Electron capture from He⁺ (n = 2) into V²²⁺ (n = 15)

An electron in ℝ³ has H = −½Δ − 23/r_A − 2/r_B in atomic units, with A and B fixed R apart. In ξ = (r_A+r_B)/R and η = (r_B−r_A)/R, the level 15rσ of VHe²⁴⁺ has axial angular momentum m = 0, one node in ξ and 13 nodes in η, and 16tσ has one more in η (the names are those of the united atom). How close do their energies E come for 25 ≤ R ≤ 35?

Bounds are rounded outwards (lower ones down, upper ones up). Percentages and the tables' bounds on the gap come from the printed numbers.

A's n = 15 parabolic state with n₁ = 1, n₂ = 13 has E ≈ −1.176 − 2/R − 540/(23R²) − 272.2/R³, and B's n = 2 state with n₂ = 0 has E ≈ −1/2 − 23/R + 69/(2R²) − 69/(2R³). To order 1/R these uncertified curves meet at 21/(152/225) = 31.1, and with all their terms at 27.5. Their combinations have 13 + 0 = 13 or 14 nodes in η.

With E = −2p²/R², 2r_Ar_B(H−E) is the sum of X = −∂(ξ²−1)∂ + p²(ξ²−1) − 25Rξ on ξ > 1 and Y = −∂(1−η²)∂ + p²(1−η²) − 21Rη on |η| < 1. Both levels use X's second eigenvalue α, with Y's 14th or 15th β. Those never coincide, so 15rσ and 16tσ can't cross. As α + β grows with p and vanishes at a level, the level is above a trial energy exactly when α + β > 0 there. On Laguerre and Legendre series, X and Y are diagonal plus a sum of squares. Dropping the squares beyond a cut gives exact floors under α and β, and zeroing the coefficients beyond it gives ceilings.
At R = 27.193 and p = 21.964, 15rσ has α ≤ −597.23 and β ≤ 597.21, so α + β ≤ −0.02, and 16tσ has α ≥ −597.24 and β ≥ 597.30, so α + β ≥ 0.06. In Y, 482.4(1−η²) − 571.1η crests at η = −0.59 with the value 651.4, 54.2 above 15rσ's β ≈ 597.2, so the electron has to tunnel from B to A.

At 27.193, cuts at N Laguerre and L Legendre terms give:
N | L | 15rσ | 16tσ | apart by at least | time
4 | 29 | [−2.20, −1.30] | [−2.04, −1.19] | overlap | 50 ms
4 | 32 | [−1.70, −1.30] | [−1.49, −1.25] | overlap | 50 ms
5 | 35 | [−1.328, −1.304] | [−1.306, −1.295] | overlap | 50 ms
5 | 38 | [−1.3068, −1.3047] | [−1.3059, −1.3041] | overlap | 70 ms
6 | 41 | [−1.305016, −1.304983] | [−1.304492, −1.304459] | 0.000491 | 70 ms
7 | 45 | [−1.304988, −1.304987] | [−1.304465, −1.304463] | 0.000522 | 60 ms

From 25 to 35 the two trade places. The last column has each one's probability (uncertified) of being on B's side of the crest in Y's potential.
R | 15rσ | 16tσ | gap ≤ | on B
25 | [−1.373, −1.372] | [−1.327, −1.326] | 0.047 | >0.99, <0.01
27.15 | [−1.3061, −1.3060] | [−1.3051, −1.3050] | 0.0011 | 0.92, 0.08
27.17 | [−1.30550, −1.30549] | [−1.30481, −1.30480] | 0.00070 | 0.82, 0.18
27.193 | [−1.3049877, −1.3049876] | [−1.3044639, −1.3044638] | 0.000524 | 0.49, 0.51
27.21 | [−1.30473, −1.30472] | [−1.30411, −1.30410] | 0.00063 | 0.22, 0.78
27.25 | [−1.3044, −1.3043] | [−1.3031, −1.3030] | 0.0014 | 0.04, 0.96
35 | [−1.27, −1.26] | [−1.14, −1.13] | 0.14 | <0.01, >0.99

A table says nothing between its rows, but the product RE falls as R grows, by the virial theorem. So on a stretch [x, y] the gap is at least (y × 16tσ's floor at y − x × 15rσ's ceiling at x)/y. For instance,
on [31.8, 35], (31.8×1.27 − 35×1.14)/35 ≥ 0.0138;
on [30, 31.8], (30×1.284 − 31.8×1.193)/31.8 ≥ 0.0183;
on [28.9, 30], (28.9×1.291 − 30×1.233)/30 ≥ 0.0106;
on [27.1967, 27.2029], (27.1967×1.30492 − 27.2029×1.30427)/27.2029 ≥ 0.000352;
on [27.1908, 27.1967], (27.1908×1.30502 − 27.1967×1.3044)/27.1967 ≥ 0.000336;
on [27.1845, 27.1908], (27.1845×1.30515 − 27.1908×1.30451)/27.1908 ≥ 0.000337;
on [25.41, 26.19], (25.41×1.358 − 26.19×1.314)/26.19 ≥ 0.00355;
on [25, 25.41], (25×1.372 − 25.41×1.323)/25.41 ≥ 0.0268.
28 stretches prove a gap of at least 0.000300, 46 stretches (2.2 s) prove 0.000480, and 82 stretches (4.8 s) prove 0.000515. So the least gap is in [0.000515, 0.000524], which fixes it to 1.7%; its top end is 0.10% of He⁺'s n = 2 binding energy.

The slopes of the two series differ by 21/R² − 116/R³ − 713/R⁴ = 0.0213 at R = 27.2. With that, Landau–Zener theory (no bound) gives even odds of capture in one passage at the radial speed π(0.000524)²/(2 ln 2 × 0.0213) = 2.9×10⁻⁵.